Kerr modes with frequency doubling on the complete bipartite graph of 2 + 3 sites

The a are boson annihilation operators, with no limit on the numbers n = a†a. Enclose the lowest eigenvalue E₀ of
  (a) H = 4a₃†a₃ + 4a₄†a₄ + 4a₅†a₅ + a₁†²a₁² + a₂†²a₂² + a₃†²a₃² + a₄†²a₄² + a₅†²a₅² − (8a₁ + 8a₂ + 6a₃ + 6a₄ + 6a₅ + a₃†²a₁ + a₄†²a₁ + a₅†²a₁ + a₃†²a₂ + a₄†²a₂ + a₅†²a₂ + h.c.)
  (b) H = a₁†a₁ + a₂†a₂ + a₃†a₃ + a₄†a₄ + a₅†a₅ + 2a₁†²a₁² + 2a₂†²a₂² + a₃†²a₃² + a₄†²a₄² + a₅†²a₅² − (3a₁ + 3a₂ + 6a₃ + 6a₄ + 6a₅ + 3a₃†²a₁ + 3a₄†²a₁ + 3a₅†²a₁ + 3a₃†²a₂ + 3a₄†²a₂ + 3a₅†²a₂ + h.c.)
  (c) H = 6a₁†a₁ + 6a₂†a₂ + a₃†a₃ + a₄†a₄ + a₅†a₅ + 2a₁†²a₁² + 2a₂†²a₂² + a₃†²a₃² + a₄†²a₄² + a₅†²a₅² − (12a₁ + 12a₂ + 12a₃ + 12a₄ + 8a₅ + 2a₃†²a₁ + 2a₄†²a₁ + 3a₅†²a₁ + 2a₃†²a₂ + 2a₄†²a₂ + 3a₅†²a₂ + h.c.)

(a) With |A|² = A†A, put each term that changes the n's into a square:
  (1/2)|2a₁ − a₃²|² = 2a₁†a₁ + (1/2)a₃†²a₃² − (a₃†²a₁ + h.c.)
  (1/2)|2a₁ − a₄²|² = 2a₁†a₁ + (1/2)a₄†²a₄² − (a₄†²a₁ + h.c.)
  (1/2)|2a₁ − a₅²|² = 2a₁†a₁ + (1/2)a₅†²a₅² − (a₅†²a₁ + h.c.)
  (1/2)|2a₂ − a₃²|² = 2a₂†a₂ + (1/2)a₃†²a₃² − (a₃†²a₂ + h.c.)
  (1/2)|2a₂ − a₄²|² = 2a₂†a₂ + (1/2)a₄†²a₄² − (a₄†²a₂ + h.c.)
  (1/2)|2a₂ − a₅²|² = 2a₂†a₂ + (1/2)a₅†²a₅² − (a₅†²a₂ + h.c.)
  4|−2 + a₁|² = 16 + 4a₁†a₁ − (8a₁ + h.c.)
  4|−2 + a₂|² = 16 + 4a₂†a₂ − (8a₂ + h.c.)
  |−3 + 2a₃|² = 9 + 4a₃†a₃ − (6a₃ + h.c.)
  |−3 + 2a₄|² = 9 + 4a₄†a₄ − (6a₄ + h.c.)
  |−3 + 2a₅|² = 9 + 4a₅†a₅ − (6a₅ + h.c.)
Since a†²a² = n(n − 1), what is left is −59 and a function of each whole number n:
  n₁(n₁ − 1) − 10n₁ ≥ −30, at n₁ = 5
  n₂(n₂ − 1) − 10n₂ ≥ −30, at n₂ = 5
  nothing on site 3
  nothing on site 4
  nothing on site 5
The squares are nonnegative, so adding all this gives E₀ ≥ −119.

For an upper bound, take coherent states with α = (2, 2, 2, 2, 2), which replace each a and a† by its α. Then ⟨H⟩ = 4·4 + 4·4 + 4·4 + 16 + 16 + 16 + 16 + 16 − 16·2 − 16·2 − 12·2 − 12·2 − 12·2 − 2·8 − 2·8 − 2·8 − 2·8 − 2·8 − 2·8 = −104.

Hence −119 ≤ E₀ ≤ −104, a gap of 14% of the trial energy's depth below the vacuum (at 0).

(b) Take
  (1/2)|6a₁ − a₃²|² = 18a₁†a₁ + (1/2)a₃†²a₃² − (3a₃†²a₁ + h.c.)
  (1/2)|6a₁ − a₄²|² = 18a₁†a₁ + (1/2)a₄†²a₄² − (3a₄†²a₁ + h.c.)
  (1/2)|6a₁ − a₅²|² = 18a₁†a₁ + (1/2)a₅†²a₅² − (3a₅†²a₁ + h.c.)
  (1/2)|6a₂ − a₃²|² = 18a₂†a₂ + (1/2)a₃†²a₃² − (3a₃†²a₂ + h.c.)
  (1/2)|6a₂ − a₄²|² = 18a₂†a₂ + (1/2)a₄†²a₄² − (3a₄†²a₂ + h.c.)
  (1/2)|6a₂ − a₅²|² = 18a₂†a₂ + (1/2)a₅†²a₅² − (3a₅†²a₂ + h.c.)
  (3/4)|−4 + a₁|² = 12 + (3/4)a₁†a₁ − (3a₁ + h.c.)
  (3/4)|−4 + a₂|² = 12 + (3/4)a₂†a₂ − (3a₂ + h.c.)
  |−6 + a₃|² = 36 + a₃†a₃ − (6a₃ + h.c.)
  |−6 + a₄|² = 36 + a₄†a₄ − (6a₄ + h.c.)
  |−6 + a₅|² = 36 + a₅†a₅ − (6a₅ + h.c.)
What is left is −132 and
  2n₁(n₁ − 1) − (215/4)n₁ ≥ −777/2, at n₁ = 14
  2n₂(n₂ − 1) − (215/4)n₂ ≥ −777/2, at n₂ = 14
  nothing on site 3
  nothing on site 4
  nothing on site 5
So E₀ ≥ −909.

For an upper bound, take coherent states with α = (3.5, 3.5, 4.5, 4.5, 4.5). Then ⟨H⟩ = 12.25 + 12.25 + 20.25 + 20.25 + 20.25 + 2·150.0625 + 2·150.0625 + 410.0625 + 410.0625 + 410.0625 − 6·3.5 − 6·3.5 − 12·4.5 − 12·4.5 − 12·4.5 − 6·70.875 − 6·70.875 − 6·70.875 − 6·70.875 − 6·70.875 − 6·70.875 = −839.8125.

Hence −909 ≤ E₀ ≤ −839.8125, a gap of 8.2% of the trial energy's depth below the vacuum (at 0).

(c) Take
  (1/3)|6a₁ − a₃²|² = 12a₁†a₁ + (1/3)a₃†²a₃² − (2a₃†²a₁ + h.c.)
  (1/3)|6a₁ − a₄²|² = 12a₁†a₁ + (1/3)a₄†²a₄² − (2a₄†²a₁ + h.c.)
  (1/2)|6a₁ − a₅²|² = 18a₁†a₁ + (1/2)a₅†²a₅² − (3a₅†²a₁ + h.c.)
  (1/2)|4a₂ − a₃²|² = 8a₂†a₂ + (1/2)a₃†²a₃² − (2a₃†²a₂ + h.c.)
  (1/2)|4a₂ − a₄²|² = 8a₂†a₂ + (1/2)a₄†²a₄² − (2a₄†²a₂ + h.c.)
  (1/2)|6a₂ − a₅²|² = 18a₂†a₂ + (1/2)a₅†²a₅² − (3a₅†²a₂ + h.c.)
  4|−3 + a₁|² = 36 + 4a₁†a₁ − (12a₁ + h.c.)
  4|−3 + a₂|² = 36 + 4a₂†a₂ − (12a₂ + h.c.)
  4|−3 + a₃|² = 36 + 4a₃†a₃ − (12a₃ + h.c.)
  4|−3 + a₄|² = 36 + 4a₄†a₄ − (12a₄ + h.c.)
  |−8 + a₅|² = 64 + a₅†a₅ − (8a₅ + h.c.)
What is left is −208 and
  2n₁(n₁ − 1) − 40n₁ ≥ −220, at n₁ = 10
  2n₂(n₂ − 1) − 32n₂ ≥ −144, at n₂ = 8
  (1/6)n₃(n₃ − 1) − 3n₃ ≥ −15, at n₃ = 9
  (1/6)n₄(n₄ − 1) − 3n₄ ≥ −15, at n₄ = 9
  nothing on site 5
So E₀ ≥ −602.

For an upper bound, take coherent states with α = (3, 3, 3.6, 3.6, 4.2). Then ⟨H⟩ = 6·9 + 6·9 + 12.96 + 12.96 + 17.64 + 2·81 + 2·81 + 167.9616 + 167.9616 + 311.1696 − 24·3 − 24·3 − 24·3.6 − 24·3.6 − 16·4.2 − 4·38.88 − 4·38.88 − 6·52.92 − 4·38.88 − 4·38.88 − 6·52.92 = −518.4672.

Hence −602 ≤ E₀ ≤ −518.4672, a gap of 16% of the trial energy's depth below the vacuum (at 0).